Bounding an observable with 2-RDM conditions: 8 electrons in 6 orbitals of CrON⁻

CrON⁻, linear at the metal. It lies along z. Bond lengths in Å: Cr–N 1.60. We keep 8 electrons in 6 atom-centred combinations of RHF/def2-SVP orbitals, and freeze the other 32. They are 1 = dx²−y²(Cr), 2 = py(O), 3 = dyz(Cr), 4 = py(N), 5 = dxz(Cr), 6 = px(N).

H = Σ h_pq E_pq + ½ Σ (pq|rs)(E_pq E_rs − δ_qr E_ps), where E_pq = a_p†a_q + b_p†b_q, and a and b annihilate up and down electrons. Our bounds are for this finite model, defined by these rounded integrals, with h_pq = h_qp, (pq|rs) = (qp|rs) = (rs|pq) and all others zero. All energies are in millihartree.
h11 = −3368, h22 = −2224, h33 = −3305, h44 = −2490, h55 = −3227, h66 = −2502, h23 = −7, h24 = 6, h34 = 17, h56 = 30
(11|11) = 797, (11|22) = 304, (11|33) = 705, (11|44) = 308, (11|55) = 681, (11|66) = 306, (22|22) = 689, (22|33) = 317, (22|44) = 177, (22|55) = 334, (22|66) = 192, (33|33) = 733, (33|44) = 329, (33|55) = 655, (33|66) = 321, (44|44) = 619, (44|55) = 317, (44|66) = 554, (55|55) = 688, (55|66) = 324, (66|66) = 609
(12|12) = 1, (13|13) = 29, (14|14) = 2, (15|15) = 28, (16|16) = 1, (23|23) = 6, (24|24) = 3, (25|25) = 3, (26|26) = 2, (34|34) = 9, (35|35) = 26, (36|36) = 1, (45|45) = 1, (46|46) = 30, (56|56) = 10
(11|23) = −25, (11|24) = 2, (11|34) = 30, (11|56) = 21, (22|23) = 12, (22|24) = −22, (22|34) = 15, (22|56) = 36, (33|23) = −26, (33|24) = 1, (33|34) = 29, (33|56) = 20, (44|23) = −16, (44|24) = −17, (44|34) = 2, (44|56) = −3, (55|23) = −23, (55|24) = −2, (55|34) = 25, (55|56) = 22, (66|23) = −15, (66|24) = −16, (66|34) = 3, (66|56) = −3
(12|13) = −2, (12|14) = 1, (13|14) = 2, (15|16) = 1, (23|24) = 1, (23|56) = 1, (24|34) = −2, (24|56) = −3, (25|26) = 2, (25|35) = −2, (25|46) = −1, (26|46) = −1, (34|56) = 6, (35|36) = 1, (35|45) = 1, (35|46) = 3, (36|45) = 1, (45|46) = −1

We want two-sided bounds on A = E65, the bond order between dxz(Cr) and px(N), in the lowest singlet. Which conditions matter for it? The variational 2-RDM (two-electron reduced density matrix) lower bound, or bootstrap, is a semidefinite program. Its unknowns are the one- and two-body moments (expectation values), and it minimizes ⟨H⟩ under conditions that the true state meets. The moments that it finds, the minimizer, need not be those of any state. They can be taken real, and averaged over spin rotations and the changes of orbitals' signs that leave H unchanged. We start with the sum rules ⟨N⟩ = 8, ⟨E_pq N⟩ = 8⟨E_pq⟩ and ⟨S²⟩ = 0, and with ⟨O†O⟩ ≥ 0 for every O that removes two electrons (the P condition), adds two (Q) or moves one (G). To bound A, we minimize ⟨A⟩ or ⟨−A⟩ instead, with the ceiling ⟨H⟩ ≤ −12105.49, which is just above the energy of the trial state. At each step we try further conditions, going on to larger ones, up to a limit, if none gains much. We shortlist them by their results, and from that list keep the cheapest that narrows the range at least three quarters as much as the best. Tables also give the gain in the energy bound.

For orbital 1, say, n1 = E11, m1 = 2 − n1, q1 = n1 − 1, S1 is its spin, and z1 and s1 project on zero and single occupation. A configuration lists the number of electrons in each orbital. We compare with a trial state, here the lowest singlet eigenvector, at −12105.501. Its main configurations, with their weights rounded down, are 221111 24.7%, 221102 19.9%, 220211 18.7%, 211211 9.7%, 220220 4.1%, 212102 3.9%. Numbers are computed in floating point unless they are called proved. Proved bounds are rounded outwards. Unproved energies and gains can be off by 1 in their last digit, as we round them so that they add up. Working uses the printed numbers, an expectation value given without working uses the unrounded moments, and a 0 may be a small number rounded.

The trial state has ⟨A⟩ = −0.8715. Adding λA to H, made Hermitian, would change its energy by λ⟨A⟩ − ½χλ² to second order, with χ = 0.405 per hartree. So actual states with a small extra energy g can shift ⟨A⟩ by about √(2χg). P, Q and G bound the energy by −12110.592, which is g = 5.102 below the ceiling, and that suggests a range of ±0.0643. Diagonalizing H + λA for all λ shows that actual singlet states within that g shift it by −0.0561 and +0.0727 at most.

Step 1. The range is −0.9183 to −0.7842, a width of 0.1341. We always look at the end that is further from the trial state's value. Here that is the upper end, the minimizer of ⟨−A⟩. We show a few of the moments, rounded, in units of 10⁻⁴. We mostly pick ones that differ a lot from the trial state's, or that A or a test below depends on.
moment | meaning | trial state | minimizer
q3 | excess electrons in dyz(Cr) | −1252 | −911
q6 | excess electrons in px(N) | 2614 | 2987
z1 | dx²−y²(Cr) empty | 27 | 70
S1·S6 | spin correlation of dx²−y²(Cr) and px(N) | 0 | −21
S4·S5 | spin correlation of py(N) and dxz(Cr) | −188 | −345
E65 | an electron from dxz(Cr) to px(N) | −8715 | −7842
E43E65 | electrons from dyz(Cr) to py(N) and from dxz(Cr) to px(N) | 4919 | 3824
Against the trial state, the minimizer changes the terms of H that move no electrons by −32.21. Among the others, it saves most on moving two electrons from dyz(Cr) and dxz(Cr) to py(N) and px(N) (−1.21), then a pair from dx²−y²(Cr) to dxz(Cr) (−0.94), then a pair from dxz(Cr) to px(N) (−0.88).

In the first two steps we search separately for broken equations ⟨[H, E_pq]⟩ = 0, and may reserve a numbered test for one of them, even if other kinds of test promise more. To find the other numbered tests, we scan thousands of simple inequalities at the minimizer, and pick a few that it breaks, favouring short ones with a large estimated gain.

(1) An eigenstate's energy doesn't change to first order when dxz(Cr) is rotated into px(N), so ⟨[H, E65]⟩ = 0. We write out the commutator's largest terms, with the moments as plain numbers, and add the others last.
⟨[H, E65]⟩ = ⟨−722 E65 + 344 E65m5 + 265 E65n6 + 237 E65q4 − 167.5 q6 + 167.5 q5 − 334 E65q3 + …⟩ = −722(−0.7842) + 344(−0.5765) + 265(−0.5766) + 237(−0.2513) − 167.5(0.2987) + 167.5(−0.2874) − 334(0.0939) + (−61.93) ≈ −35.95, which is impossible.

(2) The spin of dx²−y²(Cr) can't pair fully with py(O) and px(N) at once. They have spin j ≤ 1, and its product with a spin ½ is at least −(j + 1)/2. So S1·(S2 + S6) ≥ −s1.
⟨s1 + S1·S2 + S1·S6⟩ = 7 + (−3) + (−21) = −17, which is impossible. The trial state gives 0.

(3) The spin of px(N) can couple to dx²−y²(Cr) only while that holds one electron, and S1·S6 is −¾ in a singlet and ¼ in a triplet. So S1·S6 ≥ −¾ s1.
⟨¾ s1 + S1·S6⟩ = ¾(7) + (−21) = −15.75, which is impossible. The trial state gives 0.

Erdahl's T1 condition is ⟨O†O + OO†⟩ ≥ 0 for any sum O of products of three annihilators. The three-body terms cancel. T2 is like T1, but for products of a creator followed by two annihilators. Braces limit O to some orbitals. Doublet or quartet limits O to that spin. The Brillouin conditions are ⟨[H, E_pq]⟩ = 0, which holds in any eigenstate.
A condition's cost is its number of Lagrange multipliers: one for an equation or inequality, and r(r + 1)/2 for each spin block with r rows, which makes 2034 for P, Q and G.
To search for good orbitals for a type of condition, we estimate the gains of many choices for the end that we look at, solve with up to three of the most promising, and list the best for that end. Other candidates may just take the orbitals of a numbered test. In all we solve with 13 conditions, and list 7.
condition | cost | energy gain | least ⟨A⟩ | greatest ⟨A⟩ | width
(2) alone | 1 | 0.006 | −0.9183 | −0.7845 | 0.1338
(1) alone | 1 | 0.000 | −0.9115 | −0.7907 | 0.1208
Brillouin conditions | 15 | 0.000 | −0.9044 | −0.7927 | 0.1117
(3) for every choice of orbitals | 30 | 0.008 | −0.9182 | −0.7846 | 0.1336
T1 on {1,5,6} | 37 | 0.001 | −0.9183 | −0.7842 | 0.1341
T2 on {1,6} | 39 | 0.005 | −0.9183 | −0.7845 | 0.1338
quartet T2 on {1,5,6} | 45 | 0.009 | −0.9182 | −0.7846 | 0.1336
The Brillouin conditions close 0% of the energy gap, but 17% of the range. We keep the Brillouin conditions.

Step 2. We look at the upper end, the minimizer of ⟨−A⟩.
moment | meaning | trial state | minimizer
s5 | dxz(Cr) singly occupied | 5846 | 6653
s6 | px(N) singly occupied | 5846 | 6693
z1 | dx²−y²(Cr) empty | 27 | 71
E65 | an electron from dxz(Cr) to px(N) | −8715 | −7927
E43E65 | electrons from dyz(Cr) to py(N) and from dxz(Cr) to px(N) | 4919 | 3782

(4) W = S1·S6 − S1·S3 vanishes unless dx²−y²(Cr) has an unpaired electron. If only orbital 6 has one too, W ≥ −¾, and if only 3 has, W ≥ −¼. If both have, W is 0 in the quartet and ±½√3 in the doublets. So, rounding down, W ≥ −⅞ s1.
⟨⅞ s1 + S1·S6 − S1·S3⟩ = ⅞(9) + (−23) − 7 ≈ −22.1, which is impossible. The trial state gives 0.

(5) An odd number of electrons in dx²−y²(Cr) and px(N) leaves a net spin. With Y = m1 − 2 q5 − q6 and T = S1 + S6, Y + 2Tz is odd, so its square is at least 1, and averaging over rotations gives 3Y² + 4T² ≥ 3.
⟨Y²⟩ = ⟨5 + m1 + 2 z1 − 4 s5 − s6 − 4 m1q5 − 2 m1q6 + 4 q5q6⟩ = 50000 + 151 + 2(71) − 4(6653) − 6693 − 4(141) − 2(44) + 4(−3260) = 3296
⟨T²⟩ = ⟨¾ s1 + ¾ s6 + 2 S1·S6⟩ = ¾(9) + ¾(6693) + 2(−23) = 4980.5
⟨3Y² + 4T² − 3⟩ = 3(3296) + 4(4980.5) − 30000 = −190, which is impossible. The trial state gives 254.

T2′ extends T2 by letting each of its two squares add its own single annihilators, on any of the same orbitals, to O. Three sets in braces give the orbitals for each of O's three factors. We can ask that a few orbitals have a positive reduced density matrix, with only the electron numbers and spins that the other orbitals can complete. Its higher moments are new unknowns, shared with any other condition on those orbitals.
We solve with 12 conditions, and list 7.
condition | cost | energy gain | least ⟨A⟩ | greatest ⟨A⟩ | width
density matrix of {4,5,6} | 91 | 0.692 | −0.9036 | −0.8055 | 0.0981
density matrix of {1,5,6} | 91 | 0.070 | −0.9041 | −0.7935 | 0.1106
density matrix of {1,3,6} | 91 | 0.010 | −0.9044 | −0.7932 | 0.1112
(4) for every choice of orbitals | 120 | 0.010 | −0.9043 | −0.7932 | 0.1111
T2′ on {3,4}†{5,6}{5,6} | 139 | 0.071 | −0.9040 | −0.7934 | 0.1106
quartet T2 on {4,5,6}†{3,5,6}{4,5,6} | 171 | 0.124 | −0.9039 | −0.7939 | 0.1100
T1 on {3,4,5,6} | 220 | 0.000 | −0.9043 | −0.7928 | 0.1115
We keep the density matrix of {4,5,6}.

Step 3. We look at the upper end, the minimizer of ⟨−A⟩.
moment | meaning | trial state | minimizer
s5 | dxz(Cr) singly occupied | 5846 | 6479
s6 | px(N) singly occupied | 5846 | 6476
z1 | dx²−y²(Cr) empty | 27 | 78
E65 | an electron from dxz(Cr) to px(N) | −8715 | −8055
E43E65 | electrons from dyz(Cr) to py(N) and from dxz(Cr) to px(N) | 4919 | 4079

(6) W = S1·S6 − S1·S4 vanishes unless dx²−y²(Cr) has an unpaired electron. If only orbital 6 has one too, W ≥ −¾, and if only 4 has, W ≥ −¼. If both have, W is 0 in the quartet and ±½√3 in the doublets. So, rounding down, W ≥ −⅞ s1.
⟨⅞ s1 + S1·S6 − S1·S4⟩ = ⅞(10) + (−23) − 18 ≈ −32, which is impossible. The trial state gives 0.

(7) The spin of dx²−y²(Cr) can't pair fully with dxz(Cr) and px(N) at once. They have spin j ≤ 1. So S1·(S5 + S6) ≥ −s1.
⟨s1 + S1·S5 + S1·S6⟩ = 10 + (−1) + (−23) = −14, which is impossible. The trial state gives 0.

We solve with 22 conditions, and list 10. From a long list like this one we also drop some at random, but never the best of all for that end.
condition | cost | energy gain | least ⟨A⟩ | greatest ⟨A⟩ | width
(7) alone | 1 | 0.009 | −0.9036 | −0.8061 | 0.0975
(6) alone | 1 | 0.011 | −0.9036 | −0.8062 | 0.0974
T1 on {1}{4,5,6}{4,5,6} | 51 | 0.017 | −0.9036 | −0.8062 | 0.0974
(7) for every choice of orbitals | 60 | 0.020 | −0.9035 | −0.8063 | 0.0972
density matrix of {1,4,6} | 91 | 0.062 | −0.9034 | −0.8067 | 0.0967
density matrix of {3,4,6} | 91 | 1.070 | −0.9007 | −0.8169 | 0.0838
T1 on {1,2,3,4} | 220 | 0.093 | −0.9033 | −0.8066 | 0.0967
density matrices of {1,2,6}, {1,4,6} and {3,4,6} | 273 | 1.224 | −0.9002 | −0.8183 | 0.0819
density matrix of {2,3,4,6} | 507 | 2.023 | −0.8988 | −0.8319 | 0.0669
T2 on {1,2,3,4}†{1,5,6}{1,5,6} | 744 | 0.161 | −0.9033 | −0.8077 | 0.0956
We keep the density matrix of {2,3,4,6}.

Step 4. We look at the upper end, the minimizer of ⟨−A⟩.
moment | meaning | trial state | minimizer
s5 | dxz(Cr) singly occupied | 5846 | 6295
S5·S6 | spin correlation of dxz(Cr) and px(N) | −4367 | −4684
E32 | an electron from py(O) to dyz(Cr) | 4843 | 4901
E65 | an electron from dxz(Cr) to px(N) | −8715 | −8319
E51² | a pair from dx²−y²(Cr) to dxz(Cr) | −413 | −717

A triangle inequality says that the probabilities of an occupation pattern on three spin orbitals and of its opposite have a nonnegative sum.
We solve with 22 conditions, and list 10.
condition | cost | energy gain | least ⟨A⟩ | greatest ⟨A⟩ | width
T1 on {1,5,6} | 37 | 0.007 | −0.8988 | −0.8322 | 0.0666
density matrices of {1,3,4}, {1,5,6} and {3,5,6} | 273 | 0.538 | −0.8971 | −0.8377 | 0.0594
all triangle inequalities | 440 | 0.000 | −0.8988 | −0.8319 | 0.0669
quartet T2 on {1,3,4,5,6}†{1,5,6}{4,5,6} | 465 | 0.096 | −0.8985 | −0.8333 | 0.0652
density matrix of {3,4,5,6} | 507 | 1.906 | −0.8848 | −0.8532 | 0.0316
T2′ on {3,5,6} | 606 | 0.078 | −0.8985 | −0.8329 | 0.0656
quartet T2 on {1,3,5,6}†{1,4,5,6}{3,4,5,6} | 820 | 0.292 | −0.8979 | −0.8353 | 0.0626
quartet T2 on {1,2,3,4,5,6}†{1,4,5,6}{3,4,5,6} | 1830 | 0.442 | −0.8972 | −0.8374 | 0.0598
all of T1 | 2695 | 0.417 | −0.8974 | −0.8372 | 0.0602
T2′ on {1,3,5,6} | 2928 | 0.260 | −0.8983 | −0.8353 | 0.0630
We keep the density matrix of {3,4,5,6}.

For comparison, we add whole conditions to P, Q and G in place of ours.
condition | cost | energy gap | width | width with the Brillouin conditions too
all of T1 | 2695 | 4.474 | 0.1251 | 0.1035
all of T2′ | 30201 | 0.766 | 0.0500 | 0.0393

For the conditions that we kept, the Lagrange multipliers write A and −A as constants plus terms with nonnegative expectation values (sum-of-squares certificates, too long to print). Rounding them and the trial state, checking in exact arithmetic and rounding the result outwards proves −0.8848 ≤ ⟨A⟩ ≤ −0.8531.